Ising model on the three-layer fcc(111) film, with J₁, J₁′, J₁″, W and h

The infinite three-layer fcc(111) film consists of the integer points (x, y, z) with x − y ≡ z mod 3 and z = 0, 2 (type A) or 1 (type B), with metric R² = x² + xy + y² + 2z². Each site has a spin σ = ±1, and H = Σ J σᵢσⱼ + Σ W σᵢσⱼσₖ − Σ h σᵢ, counting each pair once, with couplings labelled by symmetry class. W acts on every image of the equilateral triangle (2,−1,0), (0,0,0), (1,1,0) (2/3 per site).

class | R² | example | pairs per site
1 | 3 | (0,0,0) to (1,1,0), A–A | 2
1′ | 3 | (0,0,0) to (1,0,1), A–B | 2
1″ | 3 | (1,0,1) to (0,2,1), B–B | 1

Bound the ground-state energy per site, E₀, for (J₁, J₁′, J₁″, W, h) = (6, −2, 2, −2, 7), (4, 1, 1, 1, 1) and (3, −1, 3, 1, 5).

With spatial averages M = ⟨σ⟩, C = ⟨σᵢσⱼ⟩ and T = ⟨σᵢσⱼσₖ⟩, the energy per site is E = 2J₁C₁ + 2J₁′C₁′ + J₁″C₁″ + (2/3)WT − (2/3)hM_A − (1/3)hM_B. An inequality that holds in every state of a small cluster can be averaged over all the cluster's symmetry images. That makes it a linear constraint on these moments in any configuration, periodic or not. Below, a, b, c, … are the values on a cluster's sites, in order, and brackets give the classes of their pairs. Each step adds a constraint that the last optimum violates, and minimizes E again. The steps were picked from a wider search, with the final certificate known.

For (6, −2, 2, −2, 7), E = −(14/3)M_A − (7/3)M_B + 12C₁ − 4C₁′ + 2C₁″ − (4/3)T. Term by term, E ≥ −79/3 at the moments (M_A, M_B, C₁, C₁′, C₁″, T) = (1, 1, −1, 1, −1, 1).
On the pair a (0,0,0), b (1,1,0) [types AA; in class 1], L₁ = ⟨(1−a)(1−b)⟩ = 1 − 2M_A + C₁ ≥ 0. It was −2 at the last optimum; now linear programming gives E ≥ −65/3 at (0, 1, −1, 1, −1, 1).
On (1,0,1), (0,2,1) [types BB; in class 1″], L₂ = ⟨(1−a)(1−b)⟩ = 1 − 2M_B + C₁″ ≥ 0. It was −2; now E ≥ −58/3 at (0, 0, −1, 1, −1, 1).
On the equilateral triangle a (2,−1,0), b (0,0,0), c (1,1,0) [types AAA; all pairs in class 1], ⟨(a+b+c)²⟩ = 3 + 6C₁ ≥ 1, as the sum is odd, so L₃ = 1 + 3C₁ ≥ 0. It was −2; now E ≥ −116/9 at (1/3, 0, −1/3, 1, −1, 1).
On (0,0,0), (1,1,0), (1,0,1) [types AAB; ab in class 1; ac, bc in 1′], (a+b−c)² ≥ 1 gives L₄ = 1 + C₁ − 2C₁′ ≥ 0. It was −4/3; now E ≥ −92/9 at (1/3, 0, −1/3, 1/3, −1, 1).
On (1,0,1), (2,1,1), (0,2,1) [types BBB; all pairs in class 1″], (a+b+c)² ≥ 1 gives L₅ = 1 + 3C₁″ ≥ 0. It was −2; now E ≥ −29/3 at (1/3, 1/3, −1/3, 1/3, −1/3, 1).
On (2,−1,0), (0,0,0), (1,1,0) [types AAA; all pairs in class 1; abc in T], L₆ = ⟨(1−a)(1−b)(1−c)⟩ = 1 − 3M_A + 3C₁ − T ≥ 0. It was −2; now E ≥ −7 at (1/3, 1/3, −1/3, 1/3, −1/3, −1).
On the regular tetrahedron a (0,0,0), b (0,−1,1), c (1,0,1), d (−1,1,1) [types ABBB; ab, ac, ad in 1′; bc, bd, cd in 1″], ⟨(b+c+d−a−1)²⟩ = 5 + 2M_A − 6M_B − 6C₁′ + 6C₁″ ≥ 1, so L₇ = 2 + M_A − 3M_B − 3C₁′ + 3C₁″ ≥ 0. It was −2/3; now E ≥ −179/27 at (1/3, 5/9, −1/3, 1/3, 1/9, −1).
On the regular tetrahedron a (2,−1,0), b (0,0,0), c (1,1,0), d (1,0,1) [types AAAB; ab, ac, bc in 1; ad, bd, cd in 1′], ⟨(a+b+c−d−1)²⟩ = 5 − 6M_A + 2M_B + 6C₁ − 6C₁′ ≥ 1, so L₈ = 2 − 3M_A + M_B + 3C₁ − 3C₁′ ≥ 0. It was −4/9; now E ≥ −97/15 at (1/5, 3/5, −1/3, 1/3, 1/5, −3/5).
The certificate is E + 97/15 = (7/10)L₂ + (61/30)L₃ + (4/5)L₄ + (4/3)L₆ + (13/30)L₇ + (11/30)L₈, in which no term is negative. From above, a search of periodic cells suggests σ = −1 only where 4x − y ≡ 0, 1, 2, 5, 12 mod 15 (15-site cell). Per cell 20 of 30, 10 of 30 and 6 of 15 pairs are antiparallel, which matches the optimum, so E₀ = −97/15.
Relative to the ordering energy (a uniformly random configuration’s energy minus this one’s), 97/15, the gap went 307%, 235%, 199%, 99%, 58%, 49%, 8.2%, 2.5%, 0, and dropping one constraint reopens it to 4.8% (L₂), 60% (L₃), 8.2% (L₄), 36% (L₆), 6.0% (L₇) or 2.5% (L₈). For general couplings the multipliers are (6W + 5h − 8J₁″)/10 on L₂, (20J₁ + 10J₁′ + 6J₁″ + 8W − 5h)/30 on L₃, (−5J₁′ − 6J₁″ − 3W)/5 on L₄, −2W/3 on L₆, (18J₁″ − 6W − 5h)/30 on L₇ and (6J₁″ + 18W + 5h)/30 on L₈. Varying h alone, the proof holds for 28/5 ≤ h ≤ 48/5. Below 28/5 the structure is beaten by σ = −1 only where x + y + z ≡ 0 mod 2 (6-site cell), with moments (0, 0, −1/3, 1/3, −1/3, 0). Above 48/5 it is beaten by σ = −1 only where 3x + z ≡ 0, 2 mod 9 (9-site cell), with moments (1/3, 1, −1/3, 1/3, 1, −1).

For (4, 1, 1, 1, 1), E = −(2/3)M_A − (1/3)M_B + 8C₁ + 2C₁′ + C₁″ + (2/3)T. With L₁ to L₈, E ≥ −6 at (1/3, 1/3, −1/3, −1, −1/3, −1).
On (0,0,0), (1,0,1) [types AB; in class 1′], L₉ = ⟨(1−a)(1−b)⟩ = 1 − M_A − M_B + C₁′ ≥ 0. It was −2/3; now E ≥ −52/9 at (1/3, −1/3, −1/3, −1, −1/3, −1).
On the sites of L₄, (a+b+c)² ≥ 1 gives L₁₀ = 1 + C₁ + 2C₁′ ≥ 0. It was −4/3; now E ≥ −14/3 at (1/3, 1/3, −1/3, −1/3, −1/3, −1).
On the sites of L₈, ⟨(a+b+c+d−1)²⟩ = 5 − 6M_A − 2M_B + 6C₁ + 6C₁′ ≥ 1, so L₁₁ = 2 − 3M_A − M_B + 3C₁ + 3C₁′ ≥ 0. It was −4/3; now E ≥ −118/27 at (−1/9, 1/3, −1/3, −1/3, −1/3, −1).
On the sites of L₆, L₁₂ = ⟨(1+a)(1+b)(1+c)⟩ = 1 + 3M_A + 3C₁ + T ≥ 0. It was −4/3; now E ≥ −38/9 at (1/3, −1, −1/3, −1/3, −1/3, −1).
On the sites of L₂, L₁₃ = ⟨(1+a)(1+b)⟩ = 1 + 2M_B + C₁″ ≥ 0. It was −4/3; now E ≥ −4 at (1/3, −1/3, −1/3, −1/9, −1/3, −1).
The certificate is E + 4 = (10/9)L₃ + (5/18)L₅ + (1/9)L₈ + (7/9)L₁₁ + (2/3)L₁₂ + (1/6)L₁₃. Take σ = −1 only where 3x + z ≡ 0, 1, 4, 5 mod 9 (9-site cell). Per cell 12 of 18, 10 of 18 and 6 of 9 pairs are antiparallel, which matches the optimum, so E₀ = −4.
Relative to the ordering energy, 4, the gap went 50%, 44%, 17%, 9.3%, 5.6%, 0, and dropping one constraint reopens it to 11% (L₅), 17% (L₁₁), 9.3% (L₁₂) or 5.6% (L₁₃). Dropping just L₃ or L₈ costs nothing. The simpler choice of σ = −1 only where x + y ≡ 0 mod 2 (6-site cell) has moments (0, 0, −1/3, −1/3, −1/3, 0), so the certificate's nonzero terms are L₈ = 2 and L₁₃ = 2/3, and it lies (1/9)·2 + (1/6)·(2/3) = 1/3 above the lower bound.

For (3, −1, 3, 1, 5), E = −(10/3)M_A − (5/3)M_B + 6C₁ − 2C₁′ + 3C₁″ + (2/3)T. With L₁ to L₁₃, E ≥ −50/9 at (1/3, 1/3, −1/3, 1/9, −1/3, −1).
The certificate is E + 50/9 = (11/6)L₁ + (47/36)L₃ + (5/12)L₅ + (7/12)L₇ + (1/12)L₈ + (2/3)(1 + T). Take σ = −1 only where 3x + z ≡ 0, 2, 7 mod 9 (9-site cell). Per cell 12 of 18, 8 of 18 and 6 of 9 pairs are antiparallel, which matches the optimum, so E₀ = −50/9.
Relative to the ordering energy, 50/9, dropping one constraint reopens the gap to 12% (L₅) or 1.3% (L₈). Dropping just L₁, L₃ or L₇ costs nothing. For general couplings the multipliers are (4J₁′ + 3h)/6 on L₁, (24J₁ + 10J₁′ − 3h)/36 on L₃, (2J₁′ + 4J₁″ − h)/12 on L₅, (h − 2J₁′)/12 on L₇, (−6J₁′ − h)/12 on L₈ and 2W/3 on (1 + T). Varying h alone, the proof holds for 4/3 ≤ h ≤ 6.

The searches whose results were kept took 0.5 s.